A spin glass with local fields on the kagome lattice, repeating every 18 sites

The infinite kagome lattice consists of the integer points (x, y) with x and y not both even, with metric R² = x² + xy + y². Spins σ = ±1 have H = −Σ J σσ′ − Σ η σ, with bonds on the pairs at R² = 1. The couplings have periods (6,0) and (0,4). A cell's sites are a (1,0), b (3,0), c (5,0), d (0,1), e (1,1), f (2,1), g (3,1), h (4,1), i (5,1), j (1,2), k (3,2), l (5,2), m (0,3), n (1,3), o (2,3), p (3,3), q (4,3), r (5,3). Two letters name a bond, which may cross into the next cell. Unless listed, J = 1 and η = 0.

Sample 1: J = −1 on fg, jm, op; η = −1 on d, q; η = 1 on g; η = −2 on n; η = 2 on o.
Sample 2: J = −1 on fg, mr; η = −2 on i; η = 2 on c, r.
Sample 3: J = −1 on ao, bq, fg, fj, lq, no; η = −1 on k, l; η = 1 on f, i, j, r; η = 2 on a, h.
Sample 4: J = −1 on ad, bp, bq, ch, dl, fg, gk; η = −1 on b, n, o; η = 1 on r; η = −2 on e; η = 2 on c.

Bound each sample's ground-state energy per cell, E₀, over all configurations of the infinite lattice.

Per cell, E = −S + 2W, where S is the sum of the strengths |J| and |η|, and W is that sum over the broken (positive) terms. A loop with a negative product of J, or a path [a…b] with a negative product of J and its two end fields, must break one of these terms. If such loops and paths are weighted so that those through each term add to at most its strength, their total weight is at most W. Those tried here repeat no letter, paths have at most 6 terms, and loops must close in the infinite lattice.

Sample 1 has S = 43. Its shortest candidates have 3 terms ([no], bfg, jmn, kop), and the best weights give W ≥ 4. Breaking bf, jm, ko, no in every cell would pay for these, but gives [dao] no break. Allowing up to 4, 5 terms (7, 17 candidates) gives 5, 6.
The certificate puts weight 1 on bfg, jmn, kop, [no], [nao], [dihg]. So E₀ ≥ −43 + 2·6 = −31.
Setting σ = −1 on the whole cell breaks fg, jm, op, g, o (a single letter is a field), so W = 6 and E₀ = −31. The shortest loops and paths proved 67% of W. A ground state can break terms with spare strength only at zero density, and here these are ad, ae, bp, bq, ch, ci, cm, cr, de, dl, ef, ej, fj, gk, hk, il, lq, lr, mr, pq, qr, q.

Sample 2 has S = 42. Its shortest candidates have 3 terms ([ci], bfg, cmr), and the best weights give W ≥ 3. Breaking bf, ci, cm in every cell would pay for these, but gives [chi] no break. Allowing up to 4 terms (7 candidates) gives 4.
The certificate puts weight 1 on bfg, cmr, [ci], [ilr]. So E₀ ≥ −42 + 2·4 = −34.
Setting σ = +1 on the whole cell breaks fg, mr, i, so W = 4 and E₀ = −34. The shortest loops and paths proved 75% of W.

Sample 3 has S = 46. Its shortest candidates have 3 terms ([fj], [hk], [il], [lr], bfg, bpq, efj, lqr), and the best weights give W ≥ 6. Breaking bf, bp, fj, hk, il, lr in every cell would pay for these, but gives [adl] no break. Allowing up to 4, 5 terms (14, 42 candidates) gives 6, 7.
The certificate puts weight 1 on bfg, bpq, lqr, [fj], [il], [hgk], [aokh]. So E₀ ≥ −46 + 2·7 = −32.
Setting σ = −1 only on b, g, k, o, p breaks bf, fj, gh, hk, lq, pq, l, so W = 7 and E₀ = −32. The shortest loops and paths proved 86% of W. Strength is spare on ad, ae, an, ch, ci, cm, cr, de, di, dl, ef, ej, hi, jm, jn, kp, mn, mr, no, op, a, r.

Sample 4 has S = 44. Its shortest candidates have 3 terms (ade, bfg, chi, dil, ghk), and the best weights give W ≥ 5. Breaking ad, bf, ch, di, gh in every cell would pay for these, but gives [bpo] no break. Allowing up to 4, 5, 6 terms (8, 25, 78 candidates) gives 7, 8, 9.
The certificate puts weight 1 on ade, bfg, chi, dil, ghk, [bpkon], [cmnje], [crqpo], [efjmr]. So E₀ ≥ −44 + 2·9 = −26.
Setting σ = +1 only on b, g breaks ad, bf, ch, dl, gh, b, c, r, so W = 9 and E₀ = −26. The shortest loops and paths proved 56% of W. Strength is spare on an, ao, bq, lq, lr.

All this took 0.2 s, with the cell's loops and paths already listed.